The ground state's angular momentum in a quantum ring in a non-uniform field

The Hamiltonian H = (−i∇ − A)² acts on the continuum ring 2/3 < r < 1, with ∂ψ/∂r = 0 at r = 2/3 and ψ = 0 at r = 1. The field is B = 8 − 4r², in the hole too, so A_φ = 4r − r³. Which angular factor e^(imφ) has the lowest level E, and what is E?

Bounds are rounded outwards (lower ones down, upper ones up). Gaps come from the printed numbers.

The enclosed flux is Φ = 4r² − r⁴ quanta, and sector m has the potential (m − Φ)²/r². Since 128/81 ≤ Φ ≤ 3, any m < 1 or m > 3 has a higher potential everywhere than the nearer of those two, and can't be lowest. Put r = 2/3 + (1/3)x and call the radial function f(x). For f > 0 obeying the boundary conditions, a sector's lowest level lies within the range of Hf/f (Barta). When its numerator and denominator are expanded in x^j(1 − x)^(n − j), with n the larger degree, Hf/f is a weighted mean of the ratios of their coefficients. Numerical solutions suggest separating the sectors at 27.2.

m = 2: Hf = [−(26244 + 26244x + 6561x²)f″ − (13122 + 6561x)f′ + (1156 − 7616x + 11728x² + 3232x³ − 1580x⁴ − 416x⁵ + 40x⁶ + 16x⁷ + x⁸)f]/(2916 + 2916x + 729x²), with f′(0) = 0.
  f = (1 − x)(13 + 13x − 6x² − 4x³ + 2x⁴), f′ = −38x + 6x² + 24x³ − 10x⁴,
  Hf/f = (1012300 + 2094272x + 440180x² − 643622x³ − 344166x⁴ − 107484x⁵ + 15120x⁶ + 16008x⁷ − 1515x⁸ − 1075x⁹ + 10x¹⁰ + 28x¹¹ + 2x¹²)/(37908 + 75816x + 29889x² − 19683x³ − 10206x⁴ + 2916x⁵ + 1458x⁶).
The ratios are 1012300/37908 ≈ 26.70, 14241872/530712 ≈ 26.84, 90288972/3365793 ≈ 26.83, 341649138/12788847 ≈ 26.71, 860314716/32431752 ≈ 26.53, 1519641756/57841776 ≈ 26.27, 1930918500/74413404 ≈ 25.95, 1777700520/69600546 ≈ 25.54, 1175991453/46989882 ≈ 25.03, 544438341/22342392 ≈ 24.37, 167115231/7105563 ≈ 23.52, 30449601/1358127 ≈ 22.42, 2480058/118098 ≈ 21.00, all below 27.2.

m = 1: Hf = [−(26244 + 26244x + 6561x²)f″ − (13122 + 6561x)f′ + (2209 + 10528x + 13672x² + 1936x³ − 1742x⁴ − 416x⁵ + 40x⁶ + 16x⁷ + x⁸)f]/(2916 + 2916x + 729x²).
  f = (1 − x)(43 + 43x − 21x² − 9x³ + 4x⁴), f′ = −128x + 36x² + 52x³ − 20x⁴,
  Hf/f = (3454219 + 7056203x + 2726315x² − 1223197x³ − 1020786x⁴ − 214386x⁵ + 57678x⁶ + 34566x⁷ − 3333x⁸ − 2317x⁹ − 5x¹⁰ + 55x¹¹ + 4x¹²)/(125388 + 250776x + 95499x² − 56133x³ − 29889x⁴ + 5103x⁵ + 2916x⁶).
The ratios are 3454219/125388 ≈ 27.55, 48506831/1755432 ≈ 27.63, 308323002/11129643 ≈ 27.70, 1174059298/42276897 ≈ 27.77, 2984766516/107207469 ≈ 27.84, 5339030472/191268459 ≈ 27.91, 6891416712/246258387 ≈ 27.98, 6467330304/230609673 ≈ 28.04, 4378864860/155935287 ≈ 28.08, 2085426972/74271249 ≈ 28.08, 662818464/23658966 ≈ 28.02, 126154908/4527090 ≈ 27.87, 10865016/393660 ≈ 27.60, all above 27.2.

m = 3: Hf = [−(26244 + 26244x + 6561x²)f″ − (13122 + 6561x)f′ + (13225 − 25760x + 9784x² + 4528x³ − 1418x⁴ − 416x⁵ + 40x⁶ + 16x⁷ + x⁸)f]/(2916 + 2916x + 729x²).
  f = (1 − x)(25 + 25x − 8x² − 9x³ + 3x⁴), f′ = −66x − 3x² + 48x³ − 15x⁴,
  Hf/f = (2062729 + 4174349x + 1266270x² − 558978x³ − 221082x⁴ − 247410x⁵ − 9456x⁶ + 31074x⁷ − 405x⁸ − 1711x⁹ − 32x¹⁰ + 39x¹¹ + 3x¹²)/(72900 + 145800x + 67797x² − 31347x³ − 23328x⁴ + 2187x⁵ + 2187x⁶).
The ratios are 2062729/72900 ≈ 28.30, 28927097/1020600 ≈ 28.34, 183324223/6482997 ≈ 28.28, 695493297/24703623 ≈ 28.15, 1761548706/62887914 ≈ 28.01, 3141029664/112673511 ≈ 27.88, 4045541760/145687734 ≈ 27.77, 3793297554/136984203 ≈ 27.69, 2569949532/92963538 ≈ 27.64, 1226644560/44411409 ≈ 27.62, 391363650/14178321 ≈ 27.60, 74893815/2716254 ≈ 27.57, 6495390/236196 ≈ 27.50, all above 27.2.

So the ground state has m = 2. Polynomials fitted to flatten Hf/f about the numerical energies, checked exactly, for it and for m = 1, which lies about 1.62 higher:
degree | E ≥ | E ≤ | m = 1 level ≥ | ≤ | E's gap/splitting | seconds
3 | 24.7 | 29.5 | 27.0 | 30.0 | 3.0 | 0.007
4 | 25.0 | 29.0 | 26.8 | 30.3 | 2.5 | 0.01
6 | 26.171 | 26.218 | 27.798 | 27.824 | 0.029 | 0.02
8 | 26.194715 | 26.194773 | 27.811358 | 27.811431 | 3.6e-5 | 0.02
11 | 26.19474298 | 26.19474341 | 27.81139460 | 27.81139475 | 2.7e-7 | 0.04

The candidate sectors' lowest levels are about 27.811 (m = 1), 26.195 (m = 2) and 28.026 (m = 3).

The lowest sector as B is scaled:
factor | m | lower | upper
0.3 | 1 | 26.3567 | 26.3568
0.55 | 1 | 26.1081 | 26.1082
0.85 | 2 | 26.3391 | 26.3392
1 | 2 | 26.1947 | 26.1948
1.1 | 2 | 26.2688 | 26.2689
So E is lower at factor 0.55 than at 0.3, although the field is stronger.